Jaynes–Cummings–Hubbard model on the triangular lattice at filling 1

Each site of the infinite triangular lattice holds any number of photons a, and one two-level atom with lowering operator σ, so that n = a†a + σ†σ counts excitations. A site has 6 neighbours.
H = −Σ_⟨ij⟩ K_ij + Σ u_i, with K_ij = a_i†a_j + h.c. and u = −20(a†σ + σ†a).
Bound e, the lowest energy per site at mean density ⟨n⟩ = 1.

Bounds and percentage ranges are rounded outwards (lower ends down, upper ends up). Gaps and other percentages come from the printed numbers.

Anderson's bound writes H as a sum of overlapping cluster Hamiltonians h, each at least its lowest level. A chemical potential handles the density: replacing u by v = u + 16n shifts e by 16. Each h conserves N = Σ n, so small N can be diagonalized (levels at or near the minimum are rounded down, to certified floors). For the tail of large N, h is bounded by a sum of one-site floors, since ±K_ij ≤ n_i + n_j, and a tangent to the lower polariton, −20√n, gives u ≥ −15 − (20/3)n.
A bond has h = −K₁₂ + (1/6)(v₁ + v₂). On |σ, σ⟩, |a, σ⟩, |a, a⟩, |aσ, 0⟩, |a², 0⟩ (symmetrized) it is [16/3, −(10/3)√2, 0, 0, 0; −(10/3)√2, 16/3, −(10/3)√2, −1, 0; 0, −(10/3)√2, 16/3, 0, −2; 0, −1, 0, 16/3, −(10/3)√2; 0, 0, −2, −(10/3)√2, 16/3]. For N = 0…5 the lowest levels are 0, −1.204, −1.9422, −1.861, −1.503, −0.979. For whole n the floor is (5/9)n − 2.5 ≥ 0.53n − 2.5 on each end, so h ≥ 0.53N − 5, which is at least −1.82 from N = 6 on. So e ≥ −16 + 3 × (−1.9422) ≥ −21.827.

Trial states bound e from above. The best Gutzwiller product of one-site states that was found has probabilities P(0), P(1), … ≈ 0.168, 0.678, 0.141, 0.012, 0.001, <0.001, … with |⟨a⟩| = 0.70 and |⟨σ⟩| = 0.41. From its unrounded amplitudes, on-site energy −17.9396 and hopping −2.9345 give e ≤ −20.874. Products of clusters of 2 sites, holding 1/6 of the bonds, give −20.883. Those of 3 sites, holding 1/3 of the bonds, give −20.895.

In the table, a cluster's bonds first have equal weights within a class, each with its share of its ends. Then each u, n and bond gets its own weight. The chemical potential is optimized for every entry. Sectors up to the listed N are certified one by one, on symmetric states, which hold the lowest level by Perron–Frobenius. A star is all the bonds at one site. An asterisk means that the tail's floor is reached, so a higher N could do better. Gaps from the reweighted bounds to −20.895 are relative to T = 2.92, the size of the hopping energy in the cluster product.
clusters | sites | N ≤ | states in the largest sector | e ≥ (equal) | e ≥ (reweighted) | gap | seconds
bonds | 2 | 18 | 37 | −21.827 | −21.827 | 32% | 0.07
pairs of adjacent bonds | 3 | 10 | 211 | −21.524 | −21.499 | 21% | 0.4
triangles | 3 | 10 | 77 | −21.491 | −21.491 | 20% | 0.1
two triangles on one bond | 4 | 15 | 2496 | −21.339 | −21.329 | 15% | 1
stars | 7 | 26 | 170005 | −21.135* | −21.125* | 7.9% | 140

For the stars, leaving the weights of n or of u unoptimized gives −21.128 or −21.133. With all weights free, also making equivalent sites agree on every P(n) up to n = 4 gives −21.121. Thus −21.121 ≤ e ≤ −20.895, and the Gutzwiller bound is too high by 0.71% to 8.5% of T.

With the hopping scaled by s, using reweighted two triangles on one bond:
s | e ≥ | Gutzwiller e ≤
1/4 | −20.057 (limited by the tail) | −20.000
1/2 | −20.268 (limited by the tail) | −20.000
3/4 | −20.693 | −20.247
5/4 | −22.118 | −21.678
3/2 | −23.010 (limited by the tail) | −22.585
2 | −24.979 | −24.585
As e is concave in s, the true hopping energy at s = 1 is at least (−24.979 + 20.895)/1 = −4.084 and at most (−20.895 + 20.268)/0.5 = −1.254.